Weighted cluster bounds for the t–J model on a chain with pentagons and five sites per cell at n = 1/2

Spin-½ electrons move on an infinite one-dimensional lattice with sites A, B, C, D and E in each cell, and the operators c are projected so that no site is doubly occupied. Each cell's bonds, with the far end's cell offset in brackets, are of four types:
  α: A–C, B–C
  β: A–D, B–E
  γ: D–E
  δ: E–D(1)
Coordination numbers are 2 for A, B and C, and 3 for D and E.

  H = Σ_bonds [−t T_ij + J(S_i·S_j − (1/4) n_i n_j)],

with T_ij = Σ_σ (c†_iσ c_jσ + h.c.), n_i = n_i↑ + n_i↓ and S_i the spin at i. Here t = −1 and J = 0.4. There are n = 1/2 electrons per site, or 5/2 per cell, and e is the ground-state energy per site. How well do clusters of 2 to 10 sites bound e from below?

Bounds are rounded outwards (lower ones down, upper ones up), and a tiny safety margin can shift even round values. Gaps come from the printed numbers.

Single bonds. First write H as a sum of two-site operators h.
  α, 2 per cell (1 = A, 2 = C): h = T_12 + 0.4 S_1·S_2 − 0.1 n_1 n_2. With N = 0 to 2 electrons the lowest levels are 0, −1 and −0.4.
  β, 2 per cell (1 = A, 2 = D): the same h as α.
  γ, 1 per cell (1 = D, 2 = E): the same h as α.
  δ, 1 per cell (1 = E, 2 = D): the same h as α.
The minima add, so e ≥ [2 × (−1) + 2 × (−1) − 1 − 1]/5 = −1.2000.

Upper bounds come from trial states. Uncorrelated sites, filled at random, have energy −0.03. A Fermi sea with one fixed spin direction on each site (a net spin of 0.25 per site) gives e ≤ −0.6698. Matrix-product states of bond dimension 16, 40 and 100 give e ≤ −0.7417, −0.7440 and −0.7443. A gap is the distance from a lower bound to −0.7443, relative to the energy −0.03 + 0.7443 = 0.7143 gained over the uncorrelated sites.

Anderson's clusters. Averaging a ground state over the lattice's symmetries keeps its energy and gives equivalent terms equal means. The equivalent sites are A ~ B and D ~ E. So if a cluster operator h has the same total coefficient, for each type of term, as one cell of H − μ Σ n_i, then 5e − 2.5μ = ⟨h⟩, which is at least the lowest level λ of h over all sectors of particle number and Sᶻ. Each bound has its own best μ, and a cluster's means refer to a mixture of the lowest states of h with the right density. Several clusters (I, II, …) may share h, and then their λ add. In equal sharing, each of them counts once for every symmetric copy that it has per cell. The table gives the lower bound on e when each total is shared equally, and when the shares are optimized. Sites are named by position, so B1 is site B of cell 1.
row | sites | shape | bonds | largest sector | equal weights | optimized | gap | seconds
(a) | A0 C0 D0; D0 E0 D1; A0 B0 C0 | path; path; path | 1α 1β; 1γ 1δ; 2α | 6 | −0.9402 | −0.9118 | 23% | 0.1
(b) | B0 D0 E0 D1; A0 B0 C0 D0 | star; path | 1β 1γ 1δ; 2α 1β | 12 | −0.9152 | −0.8900 | 20% | 0.2
(c) | B0 C0 D0 E0 D1; A0 B0 C0 D0 E0 | tree; 5-ring | 1α 1β 1γ 1δ; 2α 2β 1γ | 30 | −0.8420 | −0.8099 | 9.2% | 0.3
(d) | A0 B0 C0 D0 E0 D1 | 5-ring, one dangling site | 2α 2β 1γ 1δ | 90 | −0.8140 | −0.8039 | 8.3% | 0.2
(e) | A0 B0 C0 D0 E0 A1 D1 | 5-ring, two dangling sites | 2α 3β 1γ 1δ | 210 | −0.8043 | −0.7870 | 6.0% | 0.4
(f) | E0 A1 B1 C1 D1 E1 D2 | 5-ring, two dangling sites | 2α 2β 1γ 2δ | 210 | −0.7826 | −0.7808 | 5.1% | 0.2
(g) | A0 B0 C0 D0 E0 A1 C1 D1 | 5-ring, three dangling sites | 3α 3β 1γ 1δ | 560 | −0.8112 | −0.7868 | 5.9% | 0.8
(h) | A0 B0 C0 D0 E0 A1 D1 E1 | 5-ring, three dangling sites | 2α 3β 2γ 1δ | 560 | −0.7975 | −0.7726 | 4.0% | 1
(i) | A0 B0 C0 D0 E0 A1 B1 C1 D1 | 5-ring, four dangling sites | 4α 3β 1γ 1δ | 1680 | −0.7992 | −0.7842 | 5.6% | 3
(j) | B0 D0 E0 A1 B1 C1 D1 E1 D2 | 5-ring, four dangling sites | 2α 3β 2γ 2δ | 1680 | −0.7948 | −0.7671 | 3.2% | 3
(k) | A0 B0 C0 D0 E0 A1 B1 C1 D1 E1 | two 5-rings | 4α 4β 2γ 1δ | 4200 | −0.7799 | −0.7644 | 2.8% | 7
With equal weights (g), (h), (i) and (j) each lose to some smaller cluster. Optimized, (h) with 8 sites beats every equal-weight row.

Number the sites as listed, from 1. Row (a) has bonds α 12, β 13 in I, γ 12, δ 23 in II and α 13 23 in III. Its optimized weights, at μ = −0.49, round to
  h on I = 2 T_12 + 2 T_13 + 0.59 S_1·S_2 + 0.8 S_1·S_3 − 0.36 n_1 n_2 − 0.2 n_1 n_3 + 0.98 n_1 + 0.49 n_2 + 0.28 n_3.
  h on II = T_12 + T_23 + 0.4 S_1·S_2 + 0.4 S_2·S_3 − 0.1 n_1 n_2 − 0.1 n_2 n_3 + 0.21 n_1 + 0.29 n_2 + 0.2 n_3.
  h on III = 0.21(S_1·S_3 + S_2·S_3)/2 + 0.16(n_1 n_3 + n_2 n_3)/2.
With 0, 1, 2, … electrons the lowest levels are about 0.00, −2.164, −2.165, 0.48 on I; 0.00, −1.167, −1.170, 0.10 on II; 0.000, 0.000, 0.000, 0.05 on III. The proved minima give e ≥ [−2.1655 − 1.1705 − 0.0001 − 0.49 × 2.5]/5 ≥ −0.9123. A separate certificate, not shown, has less rounded coefficients, and its own minima over all particle numbers give −0.9118.

Row (b) has bonds β 13, γ 23, δ 34 in I and α 13 23, β 14 in II. Its optimized weights, at μ = −0.63, round to
  h on I = T_23 + T_34 + 0.01 S_1·S_3 + 0.4 S_2·S_3 + 0.4 S_3·S_4 + 2.2 n_1 n_3 − 0.1 n_2 n_3 − 0.1 n_3 n_4 − 1.16 n_1 + 0.14 n_2 − 0.76 n_3 + 0.14 n_4.
  h on II = 1.04 T_13 + 0.96 T_23 + 2 T_14 + 0.02 S_1·S_3 + 0.78 S_2·S_3 + 0.79 S_1·S_4 + 0.41 n_1 n_3 − 0.61 n_2 n_3 − 2.4 n_1 n_4 + 1.57 n_1 + 0.85 n_2 + 0.63 n_3 + 1.74 n_4.
The levels are about 0.00, −1.79, −1.929, −1.914, −0.04 on I; 0.00, −0.943, −0.947, −0.32, 1.01 on II. The proved minima give e ≥ [−1.9287 − 0.9471 − 0.63 × 2.5]/5 ≥ −0.8902. A separate certificate with less rounded coefficients gives −0.8900.

Row (d) has bonds α 13 23, β 14 25, γ 45, δ 56. Its optimized weights, at μ = −0.16, round to
  h = 0.87 T_13 + 1.13 T_23 + 0.58 T_14 + 1.42 T_25 + T_45 + T_56 + 0.64 S_1·S_3 + 0.16 S_2·S_3 + 0.62 S_1·S_4 + 0.18 S_2·S_5 + 0.4 S_4·S_5 + 0.4 S_5·S_6 − 0.18 n_1 n_3 − 0.02 n_2 n_3 − 0.15 n_1 n_4 − 0.05 n_2 n_5 − 0.1 n_4 n_5 − 0.1 n_5 n_6 + 0.2 n_1 + 0.12 n_2 + 0.16 n_3 + 0.17 n_4 + 0.12 n_5 + 0.03 n_6.
The levels are about 0.00, −2.07, −3.21, −3.619, −3.619, −2.78, −0.84. The proved minimum gives e ≥ [−3.6194 − 0.16 × 2.5]/5 ≥ −0.8039.

Row (f) has bonds α 24 34, β 25 36, γ 56, δ 15 67. In its certificate, at μ = −0.32, h is the sum over rows of the coefficient times the average of the operators.
operators | equal share | mean at equal shares (uncertified) | optimized coefficient, rounded
n_i on D and E, total 0.64:
  n_1, n_7 | 1/2 | 0.44 | 0.16
  n_5, n_6 | 1/2 | 0.55 | 0.48
The terms that leave no choice add 2(T_24 + T_34)/2 + 2(T_25 + T_36)/2 + T_56 + (T_15 + T_67)/2 + 0.8(S_2·S_4 + S_3·S_4)/2 − 0.2(n_2 n_4 + n_3 n_4)/2 + 0.8(S_2·S_5 + S_3·S_6)/2 − 0.2(n_2 n_5 + n_3 n_6)/2 + 0.4 S_5·S_6 − 0.1 n_5 n_6 + 0.4(S_1·S_5 + S_6·S_7)/2 − 0.1(n_1 n_5 + n_6 n_7)/2 + 0.64(n_2 + n_3)/2 + 0.32 n_4.
The levels are about 0.00, −1.48, −2.80, −3.103, −3.104, −2.75, −1.75, 0.08. The proved minimum gives e ≥ [−3.1040 − 0.32 × 2.5]/5 = −0.7808. Equal weights let ⟨n_5⟩ exceed ⟨n_1⟩ by 0.11, and the optimum brings both to about 0.53.

The gap 0.0365 of (f) splits among the terms of H by the difference of their uncertified means:
term | coefficient per site | mean in the bound | in the best trial state | part of the gap
T_ij on β bonds | 0.4 | −0.610 | −0.594 | 0.006
T_ij on γ bonds | 0.2 | −0.555 | −0.502 | 0.011
T_ij on δ bonds | 0.2 | −0.584 | −0.510 | 0.015
S_i·S_j on α bonds | 0.16 | −0.004 | −0.011 | −0.001
S_i·S_j on β bonds | 0.16 | −0.062 | −0.052 | 0.002
S_i·S_j on γ bonds | 0.08 | −0.087 | −0.064 | 0.002
S_i·S_j on δ bonds | 0.08 | −0.122 | −0.089 | 0.003
Five smaller terms, not listed, make up −0.001.

Result: −0.7644 ≤ e ≤ −0.7443, a gap of 2.8%. The lower bound comes from row (k), by a separate certificate that is not shown. The best mean-field energy found, −0.6698, is too high by 0.0745 to 0.0946.